Is there a complete gap above band 4 of an orthorhombic lattice with space group Pbca?

An atom in the infinite continuum has H = −∇² + V with

V = −10 cos x cos y cos z − 4 sin 2x sin y − 4 sin 2x cos y sin z.

The coordinates are the phases bᵢ·r of the cell's reciprocal basis, so ∇² = ∂x² + 1.5∂y² + 2∂z², with energies in units of ħ²b₁²/2m. Reciprocal vectors G = (h, j, l) have integer entries, and |G|² = h² + 1.5j² + 2l². Bound Δ = min E₅(k) − max E₄(k), over the whole Brillouin zone of the primitive cell.

Bounds are rounded outwards (lower ones down, upper ones up), and squared distances are rounded up. Percentages and bounds on Δ come from the printed numbers, unless marked “before rounding” or “by slope”.

Term by term V ≥ −(10×1 + 4×1 + 4×1) = −18, and subdividing the cell proves V ≥ v = −10.1. Treated as separate oscillators (uncertified), the wells give no gap above band 4, to the digits shown.

well at (in units of π) | per primitive cell | V | curvatures κ | quanta √(2κ) | lowest level
(0.11, 0.08, 0.08) | 8 | −10.1 | 3.02, 16.6, 28.2 | 2.46, 5.76, 7.51 | −2.2

Symmetry and time reversal leave 1/8 of the zone, a polyhedron with corners Γ = (0, 0, 0), X = (1/2, 0, 0), Y = (0, 1/2, 0), Z = (0, 0, 1/2), S = (1/2, 1/2, 0), U = (1/2, 0, 1/2), T = (0, 1/2, 1/2) and R = (1/2, 1/2, 1/2), where |k|² ≤ 9/8. Plane waves up to a cutoff give upper bounds. On the rest H(k) ≥ d(G) = (|G| − |k|max)² − 10.1. If every d exceeds −1.1, subtracting Σ V|G⟩⟨G|V/(d + 1.1) over them (Schur) gives a lower matrix, whose levels below −1.1 are lower bounds at every k. Where a coarse search puts the edges, the two matrices give:

G² up to | waves | least d | E₄ at Γ | E₅ at Γ
4.5 | 29 | (√5.5 − 1.06)² − 10.1 ≈ −8.4 | ≤ −1.41, no lower bound | ≤ −0.20, no lower bound
9 | 71 | (√9.5 − 1.06)² − 10.1 ≈ −6.0 | ≤ −2.34, no lower bound | ≤ −1.20, no lower bound
15.5 | 149 | (√16 − 1.06)² − 10.1 ≈ −1.5 | ≤ −3.00, no lower bound | ≤ −1.46, no lower bound
23.5 | 273 | (√24 − 1.06)² − 10.1 ≈ 4.6 | [−3.178, −3.088] | [−1.66, −1.53]
32.5 | 439 | (√33 − 1.06)² − 10.1 ≈ 11.8 | [−3.1166, −3.1081] | [−1.5683, −1.5629]

With 439 waves, the symmetry points and corners (not all listed) show that Δ ≤ −1.56 + 3.12 = 1.56:

k | levels for V = 0 | lower bands, roughly | E₄ | E₅
Γ | 0, 1 (×2), 3/2 (×2) | −3.4, −3.3, −3.1 | [−3.12, −3.10] | [−1.57, −1.56]
X | 1/4 (×2), 7/4 (×4) | −3.3, −3.3, −3.1 | [−3.13, −3.11] | [−1.44, −1.42]
Y | 3/8 (×2), 11/8 (×4) | −3.3, −3.3, −3.2 | [−3.20, −3.19] | [−1.30, −1.28]
Z | 1/2 (×2), 3/2 (×4) | −3.3, −3.3, −3.2 | [−3.21, −3.19] | [−1.30, −1.27]
S | 5/8 (×4), 21/8 (×12) | −3.2, −3.2, −3.2 | [−3.25, −3.23] | [−1.20, −1.17]

In between, use that H(k) − |k|² is affine in k. Cut the domain into six cells and freeze the four lowest states of each centre. Their top Ritz value is at least E₄ and convex in k, so the corners prove E₄ ≤ −2.68:

corners | top Ritz value there
Γ, Z, T, R | −2.68, −3.02, −3.04, −2.92
Γ, Z, U, R | −2.70, −3.06, −3.08, −2.89
Γ, Y, T, R | −2.73, −2.99, −3.02, −2.90
Γ, Y, S, R | −2.75, −3.06, −3.09, −2.83
Γ, X, U, R | −2.79, −2.91, −3.01, −2.84
Γ, X, S, R | −2.80, −2.94, −3.05, −2.80

For E₅, cut the domain afresh, and in each cell add to the lower matrix a large multiple of the projector on the centre's four lowest states. That has rank four, so the least eigenvalue μ is still at most E₅. For any point c, μ − |k − c|² is concave in k, so its least value at the corners bounds the whole cell. With rounded entries this gives E₅ ≥ −1.89:

corners | μ there | c | squared distance to c | least difference
Γ, Z, T, R | −1.64, −1.36, −1.34, −1.47 | (0.21, 0.21, 0.21) | 0.20, 0.28, 0.34, 0.38 | −1.85
Γ, Z, U, R | −1.65, −1.37, −1.32, −1.47 | (0.21, 0.21, 0.21) | 0.20, 0.28, 0.32, 0.38 | −1.85
Γ, Y, T, R | −1.67, −1.35, −1.33, −1.46 | (0.2, 0.2, 0.2) | 0.18, 0.26, 0.36, 0.41 | −1.87
Γ, Y, S, R | −1.71, −1.38, −1.30, −1.45 | (0.19, 0.19, 0.19) | 0.17, 0.26, 0.32, 0.44 | −1.89
Γ, X, U, R | −1.70, −1.48, −1.31, −1.45 | (0.19, 0.19, 0.19) | 0.17, 0.23, 0.35, 0.44 | −1.89
Γ, X, S, R | −1.72, −1.51, −1.29, −1.44 | (0.19, 0.19, 0.19) | 0.17, 0.23, 0.32, 0.44 | −1.89

Conversely, E₄ ≥ −3.1166 at Γ and E₅ ≤ −1.5629 there too, so Δ ≤ 1.5537. The slack is the distance to that, as a share of its size. Now bisect the worst cell repeatedly, each half keeping its parent's bound if that is better. Here the corner values and distances aren't rounded. For comparison, the last column uses only that √(E + 10.1) has slope at most 1 in k, with at least as many cells.

cells | max E₄ ≤ | min E₅ ≥ | Δ ≥ | slack | time | Δ ≥, by slope
6 + 6 | −2.68 | −1.88 | 0.80 | 49% | 0.7 s | −5.23
8 + 8 | −2.73 | −1.87 | 0.86 | 45% | 1.1 s | −4.97
40 + 40 | −3.00 | −1.59 | 1.41 | 9.2% | 8.1 s | −1.90
200 + 200 | −3.097 | −1.569 | 1.528 | 1.7% | 51 s | −0.53
800 + 200 | −3.107 | −1.569 | 1.538 | 1.0% | 69 s | 0.23

So 1.538 ≤ Δ ≤ 1.5537, and the gap is complete. Before rounding, the cutoff's uncertainty in the two levels behind the upper bound makes up nearly all of this interval. The cells that could still hold the edges are too spread out to locate them.

The same proof at other depths gives:

V scaled by | max E₄ | min E₅ | Δ
0.25 | [1.15, 1.17] | [0.91, 0.92] | [−0.26, −0.23]
0.5 | [−0.09, −0.07] | [0.30, 0.32] | [0.37, 0.41]
0.75 | [−1.54, −1.52] | [−0.51, −0.50] | [1.01, 1.04]
1 | [−3.1166, −3.107] | [−1.569, −1.5629] | [1.538, 1.5537]

The gap opens between 0.25 and 0.5 times this depth.